An angle-dependent inverse-square term in three dimensions

(a) In polar coordinates in three dimensions, let K = −∇² + 4r² + V(θ)/r² with V = (1/4) cos²θ (ħ²/2m = 1). Decide whether K is bounded below, and if so enclose its lowest energy E₀.
(b) As in (a), with V = cos²θ.
(c) As in (a), with V = 4 cos²θ.

Bounds are rounded outwards (lower ones down, upper ones up). Gaps and percentages come from the rounded numbers as printed.

(a) Let Λ be the lowest level of the angular operator H = L² + V. The radial problem has Λ/r², so by Hardy's inequality K is bounded below if Λ > −1/4, and not if Λ < −1/4. The ground state of H has no node, so work among functions of θ alone. The angular Laplacian is Δψ = ψ″ + ψ′ cot θ, with weight sin θ. With c = cos θ ∈ [−1, 1], V = c²/4.

For real W(θ), integrating ‖ψ′ + Wψ‖² by parts gives H = A†A + U, with A = d/dθ + W and U = V + div W − W², where div W = W′ + W cot θ. As A†A ≥ 0, Λ ≥ inf U, and a number lies under U if the difference can be written with no negative term. With W = ac sin θ, U = a²c⁴ + (−a² + 3a + 1/4)c² − a, and inf U is largest near a = −0.0825. For W = −(c/12) sin θ,
  div W = 1/12 − c²/4 and W² = c²/144 − c⁴/144
  U = c⁴/144 − c²/144 + 1/12
  U − 47/576 = c⁴/144 − c²/144 + 1/576 = (1/144)(c² − 1/2)² ≥ 0
so Λ ≥ 47/576 > 0.08159.

Take ψ = 1 − c²/25, so that ψ′ = (2c/25) sin θ. Averaging over the normalized measure, ⟨cⁿ⁺²⟩/⟨cⁿ⟩ = (n + 1)/(n + 3) and odd moments vanish, so ⟨c²⟩ = 1/3, ⟨c⁴⟩ = 1/5 and ⟨c⁶⟩ = 1/7. Then
  norm = ⟨c⁴/625 − 2c²/25 + 1⟩ = 1/3125 − 2/75 + 1 = 9128/9375
  kinetic = ⟨−4c⁴/625 + 4c²/625⟩ = −4/3125 + 4/1875 = 8/9375
  potential = ⟨c⁶/2500 − c⁴/50 + c²/4⟩ = 1/17500 − 1/250 + 1/12 = 1042/13125
and Λ ≤ (8/9375 + 1042/13125)/(9128/9375) = 2633/31948 < 0.08242.

So K is bounded below. Its Friedrichs extension has E₀ = 4(1 + √(Λ + 1/4)), which increases with Λ: E₀ ≥ 4(1 + √(191/576)) = 4 + √191/6 > 6.30337 and E₀ ≤ 4(1 + √(2655/7987)) < 6.30622.

So 6.30337 ≤ E₀ ≤ 6.30622, a gap of 0.045% of E₀ itself. Numerically (uncertified) E₀ ≈ 6.306217. On the same scale the lower bound misses it by 0.045%, and the upper by under 0.0001%.

(b) With c = cos θ ∈ [−1, 1], V = c².

With W = ac sin θ, U = a²c⁴ + (−a² + 3a + 1)c² − a, and inf U is largest near a = −0.319. For W = −(5c/16) sin θ,
  div W = 5/16 − 15c²/16 and W² = 25c²/256 − 25c⁴/256
  U = 25c⁴/256 − 9c²/256 + 5/16
  U − 79/256 = 25c⁴/256 − 9c²/256 + 1/256 = (25/256)(c² − 1/5)² + c²/256 ≥ 0
so Λ ≥ 79/256 > 0.30859.

Take ψ = 1 − c²/6, so that ψ′ = (c/3) sin θ. Averaging over the normalized measure, ⟨cⁿ⁺²⟩/⟨cⁿ⟩ = (n + 1)/(n + 3) and odd moments vanish, so ⟨c²⟩ = 1/3, ⟨c⁴⟩ = 1/5 and ⟨c⁶⟩ = 1/7. Then
  norm = ⟨c⁴/36 − c²/3 + 1⟩ = 1/180 − 1/9 + 1 = 161/180
  kinetic = ⟨−c⁴/9 + c²/9⟩ = −1/45 + 1/27 = 2/135
  potential = ⟨c⁶/36 − c⁴/3 + c²⟩ = 1/252 − 1/15 + 1/3 = 341/1260
and Λ ≤ (2/135 + 341/1260)/(161/180) = 1079/3381 < 0.31914.

So K is bounded below. Its Friedrichs extension has E₀ = 4(1 + √(Λ + 1/4)), which increases with Λ: E₀ ≥ 4(1 + √(143/256)) = 4 + √143/4 > 6.98956 and E₀ ≤ 4(1 + √(7697/13524)) = 4 + 2√531093/483 < 7.01765.

So 6.98956 ≤ E₀ ≤ 7.01765, a gap of 0.40% of E₀ itself. Numerically (uncertified) E₀ ≈ 7.017284. On the same scale the lower bound misses it by 0.40%, and the upper by 0.0052%.

(c) With c = cos θ ∈ [−1, 1], V = 4c².

With W = ac sin θ, U = a²c⁴ + (−a² + 3a + 4)c² − a, and inf U is largest near a = −1.10. For W = −(7c/6) sin θ,
  div W = 7/6 − 7c²/2 and W² = 49c²/36 − 49c⁴/36
  U = 49c⁴/36 − 31c²/36 + 7/6
  U − 41/40 = 49c⁴/36 − 31c²/36 + 17/120 = (49/36)(c² − 31/98)² + 193/35280 ≥ 0
so Λ ≥ 41/40 = 1.025.

Take ψ = 1 − c²/2, so that ψ′ = c sin θ. Averaging over the normalized measure, ⟨cⁿ⁺²⟩/⟨cⁿ⟩ = (n + 1)/(n + 3) and odd moments vanish, so ⟨c²⟩ = 1/3, ⟨c⁴⟩ = 1/5 and ⟨c⁶⟩ = 1/7. Then
  norm = ⟨c⁴/4 − c² + 1⟩ = 1/20 − 1/3 + 1 = 43/60
  kinetic = ⟨−c⁴ + c²⟩ = −1/5 + 1/3 = 2/15
  potential = ⟨c⁶ − 4c⁴ + 4c²⟩ = 1/7 − 4/5 + 4/3 = 71/105
and Λ ≤ (2/15 + 71/105)/(43/60) = 340/301 < 1.1296.

So K is bounded below. Its Friedrichs extension has E₀ = 4(1 + √(Λ + 1/4)), which increases with Λ: E₀ ≥ 4(1 + √(51/40)) = 4 + √510/5 > 8.5166 and E₀ ≤ 4(1 + √(1661/1204)) = 4 + 2√499961/301 < 8.6983.

So 8.5166 ≤ E₀ ≤ 8.6983, a gap of 2.1% of E₀ itself. Numerically (uncertified) E₀ ≈ 8.69508. On the same scale the lower bound misses it by 2.1%, and the upper by 0.037%.